Shooting with a truncated series for a quadratic-plus-quartic potential in four dimensions

(a) A particle in four dimensions has H = −∇² + V with V = 9r⁴ − r² (ħ²/2m = 1). E₀ is its lowest energy. Enclose E₀ with a few terms of a Taylor series.
(b) E₀ is its lowest energy with angular momentum ℓ = 1. The rest is as in (a).
(c) E₀ is its lowest energy with angular momentum ℓ = 2. The rest is as in (a).

(a) The ground state has no node, so work among radial states. Here ∇²ψ = ψ″ + 3ψ′/r, with weight r³.

Solve (H − E)Pφ = 0 by a series P = Σcₙrⁿ with c₀ = 1, and cut it off, leaving (H − E)Pφ = Rφ. If P > 0 and R ≥ 0, Barta's inequality gives E₀ ≥ E. If R ≤ 0 up to a first zero of P, then Pφ cut off there is a trial state, and E₀ ≤ E.

With E = 9 and φ = e^(−9r²/4), n(n + 2)cₙ = (9n − 9)cₙ₋₂ − (85/4)cₙ₋₄ + 9cₙ₋₆. So c₂ = 9/8 and c₄ = (243/8 − 85/4)/24 = 73/192. Stopping there,
  P = 73r⁴/192 + 9r²/8 + 1 > 0
  R = 219r⁸/64 + 1571r⁶/768 + 141r⁴/64 ≥ 0
so E₀ ≥ 9.

With E = 11 and φ = e^(−9r²/4), n(n + 2)cₙ = (9n − 11)cₙ₋₂ − (85/4)cₙ₋₄ + 9cₙ₋₆. So c₂ = 7/8, c₄ = (175/8 − 85/4)/24 = 5/192 and c₆ = (215/192 − 595/32 + 9)/48 = −1627/9216. Stopping there,
  P(2) = 1 + 7/2 + 5/12 − 1627/144 < 0
  −R = 1627r¹⁰/1024 − 146935r⁸/36864 + 31771r⁶/9216 = (1627/1024)r⁶(r² − 4/3)² + 9257r⁸/36864 + 1913r⁶/3072 ≥ 0 up to r = 2
so E₀ ≤ 11.

So 9.00 ≤ E₀ ≤ 11.00, a gap of 19% of the zero-point energy (10.7). Numerically (uncertified) E₀ ≈ 10.672. On the same scale the lower bound misses it by 16%, and the upper by 3.1%.

(b) Writing ψ = rYf(r), with Y a spherical harmonic, makes f a radial function in 6 dimensions, with ∇²f = f″ + 5f′/r and weight r⁵.

With E = 16 and φ = e^(−5r²/2), n(n + 4)cₙ = (10n − 6)cₙ₋₂ − 26cₙ₋₄ + 9cₙ₋₆. So c₂ = 14/12 = 7/6 and c₄ = (119/3 − 26)/32 = 41/96. Stopping there,
  P = 41r⁴/96 + 7r²/6 + 1 > 0
  R = 123r⁸/32 − 29r⁶/48 + 83r⁴/48 = (123/32)r⁴(r² − 29/369)² + 60413r⁴/35424 ≥ 0
so E₀ ≥ 16.

With E = 19 and φ = e^(−7r²/4), n(n + 4)cₙ = (7n − 12)cₙ₋₂ − (53/4)cₙ₋₄ + 9cₙ₋₆. So c₂ = 2/12 = 1/6 and c₄ = (8/3 − 53/4)/32 = −127/384. Stopping there,
  P(2) = 1 + 2/3 − 127/24 < 0
  −R = 381r⁸/128 − 9035r⁶/1536 + 601r⁴/192 = (381/128)r⁴(r² − 1)² + 109r⁶/1536 + 59r⁴/384 ≥ 0 up to r = 2
so E₀ ≤ 19.

So 16.0 ≤ E₀ ≤ 19.0, a gap of 17% of the height above the bottom of the well (17.9). Numerically (uncertified) E₀ ≈ 17.83. On the same scale the lower bound misses it by 10%, and the upper by 6.5%.

(c) Writing ψ = r²Yf(r), with Y a spherical harmonic, makes f a radial function in 8 dimensions, with ∇²f = f″ + 7f′/r and weight r⁷.

With E = 24 and φ = e^(−11r²/4), n(n + 6)cₙ = (11n − 2)cₙ₋₂ − (125/4)cₙ₋₄ + 9cₙ₋₆. So c₂ = 20/16 = 5/4 and c₄ = (105/2 − 125/4)/40 = 17/32. Stopping there,
  P = 17r⁴/32 + 5r²/4 + 1 > 0
  R = 153r⁸/32 − 685r⁶/128 + 63r⁴/16 = (153/32)r⁴(r² − 685/1224)² + 764567r⁴/313344 ≥ 0
so E₀ ≥ 24.

With E = 26 and φ = e^(−11r²/4), n(n + 6)cₙ = (11n − 4)cₙ₋₂ − (125/4)cₙ₋₄ + 9cₙ₋₆. So c₂ = 18/16 = 9/8, c₄ = (45 − 125/4)/40 = 11/32, c₆ = (341/16 − 1125/32 + 9)/72 = −155/2304 and c₈ = (−1085/192 − 1375/128 + 81/8)/112 = −2407/43008. Stopping there,
  P(2) = 1 + 9/2 + 11/2 − 155/36 − 2407/168 < 0
  −R = 7221r¹²/14336 − 196715r¹⁰/172032 + 2969r⁸/4032 = (7221/14336)r⁸(r² − 6/5)² + 56249r¹⁰/860160 + 8899r⁸/806400 ≥ 0 up to r = 2
so E₀ ≤ 26.

So 24.00 ≤ E₀ ≤ 26.00, a gap of 7.8% of the height above the bottom of the well (25.8). Numerically (uncertified) E₀ ≈ 25.801. On the same scale the lower bound misses it by 7.0%, and the upper by 0.77%.